Intermediate Hamiltonians for the hyperbolic screened Coulomb potential

In the continuum in three dimensions, H = −½∇² + V(r) in atomic units, with V(r) = −0.1/sinh(0.1r). Bound the lowest level E with ℓ = 2 and with ℓ = 3, by splitting off a solvable Coulomb Hamiltonian H₀ and projecting the rest on N functions. Errors, in brackets, are relative to the binding energy.

Bounds are rounded outwards (lower ones down, upper ones up), and the Sturmians' κ and Z in the safe direction. Errors come from the printed numbers.

Write H = H₀ + W with W > 0. By Cauchy–Schwarz, W ≥ Σ|i⟩(B⁻¹)ᵢⱼ⟨j| for any N functions, where Bᵢⱼ = ⟨i|1/W|j⟩. Bazley takes H₀'s lowest eigenstates, so the levels are bounded below by those of an N×N matrix, but capped at the first level of H₀ that is left out. Ritz's upper bound uses ⟨i|W|j⟩ in place of B⁻¹. Integrals and eigenvalues are enclosed in interval arithmetic, and errors are measured from the middle of a validated node count's interval. The tables give that matrix's lowest eigenvalue, the cap, and the resulting bounds.

For ℓ = 2, −0.041190320 < E < −0.041190319, and the next level is between −0.010694 and −0.010693. The base potential −1/r leaves W = 1/r − 0.1/sinh(0.1r). H₀'s levels begin −1/18, −1/32 and −0.02, and its first two reduced radial functions are r³e^(−r/3) and (1 − r/12)r³e^(−r/4). In the first, ⟨1/W⟩ ≈ 74.1448, whose inverse 0.0134871 replaces ⟨W⟩ ≈ 0.0148404. For N = 2, with normalized functions, B ≈ [[74.1448, 13.9243], [13.9243, 53.1009]] and B⁻¹ ≈ [[0.0141857, −0.00371982], [−0.00371982, 0.0198075]].
N | matrix's lowest | cap | lower | Ritz | lower, next level
1 | −0.042068 | −1/32 | −0.04207 (2.1%) | −0.04071 (1.2%) | −0.0313 (193%)
2 | −0.041825 | −0.02 | −0.04183 (1.6%) | −0.04099 (0.49%) | −0.0200 (87%)
3 | −0.041705 | −1/72 | −0.04171 (1.3%) | −0.04106 (0.32%) | −0.0139 (30%)
4 | −0.041645 | −1/98 | −0.04165 (1.1%) | −0.041094 (0.23%) | −0.01112 (4.0%)
6 | −0.041590 | −1/162 | −0.04159 (0.97%) | −0.041116 (0.18%) | −0.01111 (3.9%)

The deeper base −2.5/r, tuned for N = 6, has the levels −25/72, −25/128 and −1/8. In its lowest state, ⟨1/W⟩ ≈ 2.72585, whose inverse 0.366858 replaces ⟨W⟩ ≈ 0.423463. For N = 2, with normalized functions, B ≈ [[2.72585, −0.816810], [−0.816810, 5.11592]] and B⁻¹ ≈ [[0.385291, 0.0615158], [0.0615158, 0.205290]].
N | matrix's lowest | cap | lower | Ritz | lower, next level
1 | 0.01964 | −25/128 | −0.196 (376%) | 0.077 (287%) | −0.196 (1730%)
2 | −0.03908 | −1/8 | −0.1250 (203%) | −0.0375 (9.0%) | −0.125 (1070%)
3 | −0.0412142 | −25/288 | −0.0869 (111%) | −0.041154 (0.088%) | −0.0869 (713%)
4 | −0.0412149 | −25/392 | −0.0638 (55%) | −0.041157 (0.081%) | −0.0638 (497%)
6 | −0.04121504 | −25/648 | −0.041216 (0.062%) | −0.041157 (0.081%) | −0.0386 (261%)
The cap sets the lower bound on E at N = 1, 2, 3 and 4.

Bound Coulomb states are not complete, but the Sturmians Sₙ, which are r³ e^(−κr) times Laguerre polynomials orthonormal in the weight 1/r, are. With a base −Z/r, they make H₀ + ½κ² diagonal, with entries κ(n + 3) − Z for n = 0, 1, …. Projecting W on Sₙ/r then proves E ≥ −½κ² if that diagonal plus B⁻¹ is positive, and no omitted entry is negative. Any Z ≥ 1 keeps W positive, and Z is taken about as large as the omitted entries allow. The Ritz column uses its own κ, at which −½κ² is its result. For N = 1, κ = 0.28757 and Z = 1.15 give the entries −0.28729 and 0.00028, and B⁻¹ ≈ 0.287310 lifts the first to 0.000020. For N = 2, κ = 0.287033 and Z = 1.43 give the entries −0.568901, −0.281868 and 0.005165. Then B ≈ [[1.71662346, 0.287139015], [0.287139015, 1.54418882]], and the sum [[0.032338576, −0.11179937], [−0.11179937, 0.38651008]] has determinant 8.6×10⁻⁸.
N | κ | Z | lower | Sturmian Ritz | time
1 | 0.28757 | 1.15 | −0.04135 (0.39%) | −0.0364 (12%) | 0.1 s
2 | 0.287033 | 1.43 | −0.0411940 (0.0089%) | −0.04096 (0.56%) | 0.3 s
3 | 0.287023 | 1.72 | −0.04119111 (0.0019%) | −0.0411877 (0.0064%) | 0.6 s
4 | 0.28702073 | 2 | −0.04119045 (0.00032%) | −0.0411883 (0.0049%) | 0.9 s
From below, two Sturmians beat the best result with six bound states.

For ℓ = 3, −0.011435678 < E < −0.011435677. With the base −1/r, H₀'s levels begin −1/32, −0.02 and −1/72, and its first two reduced radial functions are r⁴e^(−r/4) and (1 − r/20)r⁴e^(−r/5). In the first, ⟨1/W⟩ ≈ 50.6614, whose inverse 0.0197389 replaces ⟨W⟩ ≈ 0.0203340. For N = 2, with normalized functions, B ≈ [[50.6614, 4.69733], [4.69733, 48.6397]] and B⁻¹ ≈ [[0.0199172, −0.00192349], [−0.00192349, 0.0207451]].
N | matrix's lowest | cap | lower | Ritz
1 | −0.0115111 | −0.02 | −0.0200 (75%) | −0.01091 (4.6%)
2 | −0.011632 | −1/72 | −0.0139 (22%) | −0.01114 (2.6%)
3 | −0.011644 | −1/98 | −0.01165 (1.9%) | −0.01123 (1.8%)
4 | −0.0116404 | −1/128 | −0.01165 (1.9%) | −0.01127 (1.4%)
6 | −0.011631 | −0.005 | −0.01164 (1.8%) | −0.01131 (1.1%)
The cap sets the lower bound on E at N = 1 and 2.

The deeper base −1.1/r, tuned for N = 6, has the levels −121/3200, −0.0242 and −121/7200. In its lowest state, ⟨1/W⟩ ≈ 37.91173, whose inverse 0.026377061 replaces ⟨W⟩ ≈ 0.0264113. For N = 2, with normalized functions, B ≈ [[37.91173, 0.5566616], [0.5566616, 39.07609]] and B⁻¹ ≈ [[0.02638258, −0.0003758352], [−0.0003758352, 0.02559645]].
N | matrix's lowest | cap | lower | Ritz
1 | −0.011435439 | −0.0242 | −0.0242 (112%) | −0.011401 (0.30%)
2 | −0.01144092 | −121/7200 | −0.0169 (48%) | −0.011412 (0.21%)
3 | −0.01144302 | −121/9800 | −0.01235 (8.0%) | −0.011423 (0.11%)
4 | −0.01144316 | −121/12800 | −0.0114432 (0.066%) | −0.0114276 (0.071%)
6 | −0.01144285 | −0.00605 | −0.0114429 (0.063%) | −0.0114305 (0.045%)
The cap sets the lower bound on E at N = 1, 2 and 3.

With Sturmians, the entries are κ(n + 4) − Z. For N = 1, κ = 0.2 and Z = 1 give the entries −0.2 and 0, and B⁻¹ ≈ 0.331421 lifts the first to 0.13. For N = 2, κ = 0.167 and Z = 1 give the entries −0.332, −0.165 and 0.002. Then B ≈ [[2.336971, 1.100738], [1.100738, 2.757713]], and the sum [[0.194978, −0.210343], [−0.210343, 0.281577]] has determinant 0.011.
N | κ | Z | lower | Sturmian Ritz | time
1 | 0.2 | 1 | −0.0200 (75%) | none found | 5.2 s
2 | 0.167 | 1 | −0.0140 (22%) | none found | 9.7 s
3 | 0.1533 | 1.07 | −0.01176 (2.8%) | none found | 0.5 s
4 | 0.15154 | 1.21 | −0.011483 (0.41%) | −0.01068 (6.6%) | 1 s
6 | 0.1512374 | 1.51 | −0.01143638 (0.0061%) | −0.011408 (0.24%) | 1.3 s
From below, six Sturmians beat the best result with six bound states.